A sum of squares for two coupled anharmonic coordinates

(a) A particle in two dimensions has H = −∇² + V with V = x⁴ + y⁴/2 + x²y/2 + x² (ħ²/2m = 1). E₀ is its lowest energy. Enclose E₀ between a sum of squares and a Gaussian.
(b) As in (a), with V = x⁴ + y⁴/2 + x²y + x².
(c) As in (a), with V = x⁴ + y⁴/2 + 2x²y + x².

Bounds are rounded outwards (lower ones down, upper ones up). Gaps and percentages come from the rounded numbers as printed.

(a) For any real vector field W, H = ΣAᵢ†Aᵢ + U with Aᵢ = ∂ᵢ + Wᵢ and U = V + div W − |W|². So E₀ ≥ min U.

W = (x, y) has div W = 2 and |W|² = x² + y², so
  U = x⁴ + y⁴/2 + x²y/2 − y² + 2
    = (x² − y²/8 − 1/8)² + (31/64)(y² − 33/31)² + (1/4)(xy + x)² + 89/62
and E₀ ≥ 89/62 > 1.435.

W = (4x/3, 2y/3) has div W = 2 and |W|² = 16x²/9 + 4y²/9, so
  U = x⁴ + y⁴/2 + x²y/2 − 7x²/9 − 4y²/9 + 2
    = (x² − y²/12 + y/12 − 17/36)² + (71/144)(y² + y/71 − 149/213)² + (1/6)(xy + x)² + (34/213)(y + 113/408)² + 7459/4896
and E₀ ≥ 7459/4896 > 1.523.

W = (5x/4, 3y/4 + 1/16) has div W = 2 and |W|² = 25x²/16 + 9y²/16 + 3y/32 + 1/256, so
  U = x⁴ + y⁴/2 + x²y/2 − 9x²/16 − 9y²/16 − 3y/32 + 511/256
    = (x² + y/4 − 9/32)² + (1/2)(y² − 35/48)² + (5/48)(y + 9/40)² + 37921/23040
and E₀ ≥ 37921/23040 > 1.645.

W = (5x/4, x²/4 + 3y/4) has div W = 2 and |W|² = x⁴/16 + 3x²y/8 + 25x²/16 + 9y²/16, so
  U = 15x⁴/16 + y⁴/2 + x²y/8 − 9x²/16 − 9y²/16 + 2
    = (15/16)(x² − 4y²/75 − 49/150)² + (373/750)(y² − 3571/5968)² + (1/10)(xy + 5x/8)² + 7x²/640 + 328841/190976
and E₀ ≥ 328841/190976 > 1.721.

Upper bound. Let ψ² be Gaussian with variances (α, β) and mean (0, y₀), so that its kinetic energy is 1/(4α) + 1/(4β). Here ⟨V⟩ = 3α² + y₀⁴/2 + 3y₀²β + 3β²/2 + y₀α/2 + α. With α = 1/3, β = 1/2 and y₀ = 0, E₀ ≤ (3/4 + 1/2) + (1/3 + 3/8 + 1/3) = 55/24 < 2.292.

So 1.721 ≤ E₀ ≤ 2.292, a gap of 26% of the zero-point energy. Numerically (uncertified) E₀ ≈ 2.2270. On the same scale the lower bounds 1.435, 1.523, 1.645 and 1.721 miss it by 36%, 32%, 26% and 23%, and the upper by 2.9%.

(b) W = (3x/4, 3y/4) has div W = 3/2 and |W|² = 9x²/16 + 9y²/16, so
  U = x⁴ + y⁴/2 + x²y + 7x²/16 − 9y²/16 + 3/2
    = (x² − y²/4 − 1/32)² + (7/16)(y² − 37/56)² + (1/2)(xy + x)² + 293/224
and E₀ ≥ 293/224 > 1.30.

W = (7x/6, 2y/3 + 1/6) has div W = 11/6 and |W|² = 49x²/36 + 4y²/9 + 2y/9 + 1/36, so
  U = x⁴ + y⁴/2 + x²y − 13x²/36 − 4y²/9 − 2y/9 + 65/36
    = (x² − y²/12 + y/3 − 19/72)² + (71/144)(y² + 4y/71 − 283/426)² + (1/6)(xy + x)² + (23/426)(y − 2/23)² + 7541/4968
and E₀ ≥ 7541/4968 > 1.51.

W = (13x/10, 3x²/5 + 4y/5) has div W = 21/10 and |W|² = 9x⁴/25 + 24x²y/25 + 169x²/100 + 16y²/25, so
  U = 16x⁴/25 + y⁴/2 + x²y/25 − 69x²/100 − 16y²/25 + 21/10
    = (16/25)(x² + y/32 − 69/128)² + (1/2)(y² − 13/20)² + (3/320)(y + 23/20)² + 13523/8000
and E₀ ≥ 13523/8000 > 1.69.

Upper bound. Here ⟨V⟩ = 3α² + y₀⁴/2 + 3y₀²β + 3β²/2 + y₀α + α. With α = 1/3, β = 1/2 and y₀ = −1/6, E₀ ≤ (3/4 + 1/2) + (1/3 + 1081/2592 − 1/18 + 1/3) = 5905/2592 < 2.28.

So 1.69 ≤ E₀ ≤ 2.28, a gap of 27% of the zero-point energy. Numerically (uncertified) E₀ ≈ 2.206. On the same scale the lower bounds 1.30, 1.51 and 1.69 miss it by 41%, 32% and 23%, and the upper by 3.4%.

(c) W = (x/2, y/2) has div W = 1 and |W|² = x²/4 + y²/4, so
  U = x⁴ + y⁴/2 + 2x²y + 3x²/4 − y²/4 + 1
    = (x² − y²/2 − 1/8)² + (1/4)(y² − 3/4)² + (xy + x)² + 27/32
and E₀ ≥ 27/32 > 0.84.

W = (2x/3, 2y/3 + 1/6) has div W = 4/3 and |W|² = 4x²/9 + 4y²/9 + 2y/9 + 1/36, so
  U = x⁴ + y⁴/2 + 2x²y + 5x²/9 − 4y²/9 − 2y/9 + 47/36
    = (x² − 3y²/10 + 2y/5 − 1/45)² + (41/100)(y² + 12y/41 − 296/369)² + (3/5)(xy + x)² + (1/205)(y − 11/9)² + 335/324
and E₀ ≥ 335/324 > 1.03.

W = (x, x² + y) has div W = 2 and |W|² = x⁴ + 2x²y + x² + y², so
  U = y⁴/2 − y² + 2
    = (1/2)(y² − 1)² + 3/2
and E₀ ≥ 3/2 = 1.5.

Upper bound. Here ⟨V⟩ = 3α² + y₀⁴/2 + 3y₀²β + 3β²/2 + 2y₀α + α. With α = 1/3, β = 1/3 and y₀ = −1/3, E₀ ≤ (3/4 + 3/4) + (1/3 + 23/81 − 2/9 + 1/3) = 361/162 < 2.23.

So 1.50 ≤ E₀ ≤ 2.23, a gap of 35% of the zero-point energy. Numerically (uncertified) E₀ ≈ 2.111. On the same scale the lower bounds 0.84, 1.03 and 1.50 miss it by 60%, 51% and 29%, and the upper by 5.6%.